Magnetization steps of spins 1 on a 14-site fragment of the honeycomb lattice

All 14 sites have spin s = 1. H = Σ J Sᵢ·Sⱼ over 15 bonds:
J = 1 on 1–2, 1–6, 2–7, 3–4, 3–8, 4–9, 5–6, 5–10, 6–11, 7–12, 8–13, 9–10, 9–14, 11–12, 13–14
Bound the lowest energy E(S) of each total spin. With M the total Sᶻ, which M are provably the ground state's in H − hM?

Bounds on E(S) are rounded outwards (lower ones down, upper ones up), and the largest ε is rounded up. Gaps, steps and percentages come from the printed numbers.

The polarized state has E(14) = 15×1 = 15. A magnon Σ uᵢS⁻ᵢ lowers this by ε if εuᵢ = Σⱼ J sⱼ(uᵢ − uⱼ). Here Σⱼ J sⱼ is 2 on {1…5,7,8,10…14} and 3 on {6,9}, which leads to ε(ε − 1)²(ε − 3)²(ε² − 4ε + 2)(ε² − 6ε + 7)(ε⁵ − 12ε⁴ + 51ε³ − 90ε² + 56ε − 4) = 0. The largest ε is just under 4.5995. With each spin split into 2s spins 1/2, magnons are bosons whose hard cores and SᶻSᶻ repulsion (J > 0) only raise the energy, so E(14 − k) ≥ 15 − 4.5995k, and ε is the saturation field.

For S = 12, split H − 4.8M into solvable pieces, whose minima add up to a lower bound. S(A) sums the spins on the sites A, and a ⊗ b → c gives the sizes of two spins and of their sum. M′ is a piece's own M:
  S₁·S₂ − 2M′ is least at 1 ⊗ 1 → 1: −1 − 2×1 = −3; likewise S₃·S₄, S₁₁·S₁₂ and S₁₃·S₁₄
  0.2 S₁·S₆ − 0.4M′ is least at 1 ⊗ 1 → 1: 0.2×(−1) − 0.4×1 = −0.6; likewise S₄·S₉, S₆·S₁₁ and S₉·S₁₄
  0.8 S₂·S₇ − 2M′ is least at 1 ⊗ 1 → 2: 0.8×1 − 2×2 = −3.2; likewise S₃·S₈, S₇·S₁₂ and S₈·S₁₃
  0.2 S₅·S₆ − 0.4M′ is least at 1 ⊗ 1 → 1: 0.2×(−1) − 0.4×1 = −0.6; likewise S₉·S₁₀
  S₅·S₁₀ − 2M′ is least at 1 ⊗ 1 → 1: −1 − 2×1 = −3
  0.4 S₆·S(1,5) − 1.2M′ is least at 1 ⊗ 2 → 2: 0.4×(−1) − 1.2×2 = −2.8; likewise S₆·S(5,11), S₉·S(4,10) and S₉·S(10,14)
  0.4 S₆·S(1,11) − 1.2M′ is least at 1 ⊗ 2 → 2: 0.4×(−1) − 1.2×2 = −2.8; likewise S₉·S(4,14)
  0.2 S₇·S(2,12) − 0.8M′ is least at 1 ⊗ 2 → 3: 0.2×2 − 0.8×3 = −2; likewise S₈·S(3,13)
Bonds in several pieces get their full J: 2×0.4 + 0.2 = 1 on 1–6, 5–6; 0.8 + 0.2 = 1 on 2–7 (and bonds equivalent by symmetry). The pieces' fields total 2 + 2×1.2 + 0.4 = 4.8 on 1, 4, 5, 10, 11, 14; 2×2 + 0.8 = 4.8 on 2, 3, 7, 8, 12, 13; 3×1.2 + 3×0.4 = 4.8 on 6, 9. The sum is −4×3 − 4×0.6 − 4×3.2 − 2×0.6 − 3 − 4×2.8 − 2×2.8 − 2×2 = −52.2, so at M = S, E(S) ≥ −52.2 + 4.8S.

A moment bound minimizes ⟨H⟩ requiring only ⟨O†O⟩ ≥ 0 for spin polynomials O of a given degree (at degree 3, scalars and vectors on connected sites), and that S² acts as S(S+1) in the moments used. From degree 2 it also uses two facts about a sector's lowest state: ⟨[H, Sᵢ·Sⱼ×Sₖ]⟩ = 0, and ⟨[O, [H, O]]⟩ ≥ 0 for O = Σ c Sᵢ·Sⱼ. At S = 12 the sizes are 28 (<0.1 s), 888 (1 s) and 1511 (2 s) moments. Certified bounds on E(S), with the pieces retuned for each S:
S | multiplets | magnons ≥ | pieces ≥ | degree 1 ≥ | degree 2 ≥ | degree 3 ≥ | trial ≤
13 | 13 | 10.400 | 10.200 | −2.988 | 10.122 | 10.394 | 10.401
12 | 91 | 5.801 | 5.400 | −6.954 | 5.678 | 5.955 | 5.985
11 | 441 | 1.201 | 1.000 | −10.596 | 1.604 | 1.972 | 2.126
10 | 1638 | −3.398 | −3.000 | −13.914 | −2.125 | −1.733 | −1.584
9 | 4914 | −7.998 | −7.000 | −16.913 | −5.514 | −5.144 | −4.924
8 | 12,285 | −12.597 | −11.000 | −19.595 | −8.563 | −8.222 | −8.029
7 | 26,091 | −17.197 | −15.000 | −21.964 | −11.269 | −10.957 | −10.697
6 | 47,619 | −21.796 | −17.667 | −24.024 | −13.635 | −13.351 | −13.128
5 | 75,075 | −26.396 | −19.667 | −25.777 | −15.667 | −15.412 | −15.165
4 | 102,102 | −30.995 | −21.500 | −27.225 | −17.370 | −17.146 | −16.905
3 | 118,482 | −35.595 | −22.000 | −28.368 | −18.743 | −18.554 | −18.334
2 | 113,841 | −40.194 | −22.000 | −29.207 | −19.772 | −19.620 | −19.418
1 | 83,097 | −44.794 | −22.000 | −29.745 | −20.416 | −20.298 | −20.202
0 | 30,537 | −49.393 | −22.000 | −30.001 | −20.635 | −20.534 | −20.501

Relative to the spectrum's width, about 15 + 20.501 = 35.501, the worst gaps to the trial energies are 81% for magnons (at S = 0), 13% for pieces (at S = 4), 38% for degree 1 (at S = 13), 1.7% for degree 2 (at S = 9) and 0.73% for degree 3 (at S = 7).

M = S is lowest wherever its trial energy − hS is below the lower bound − hS′ of every other spin S′. That proves these steps below saturation:
  M = 0 between h = 0 and −20.298 + 20.501 = 0.203
  M = 1 between h = −20.202 + 20.534 = 0.332 and −19.62 + 20.202 = 0.582
  M = 12 between h = 5.985 − 1.972 = 4.013 and 10.4 − 5.985 = 4.415
  M = 13 between h = 10.401 − 5.955 = 4.446 and 15 − 10.401 = 4.599
The widest of these, at 6/7 of the full M, spans 8.7% of the saturation field. The table leaves M = 2, 3, 4, 5, 6, 7, 8, 9, 10 and 11 undecided. The graph is bipartite, so Lieb–Mattis gives S = 0 at h = 0 without any numerics.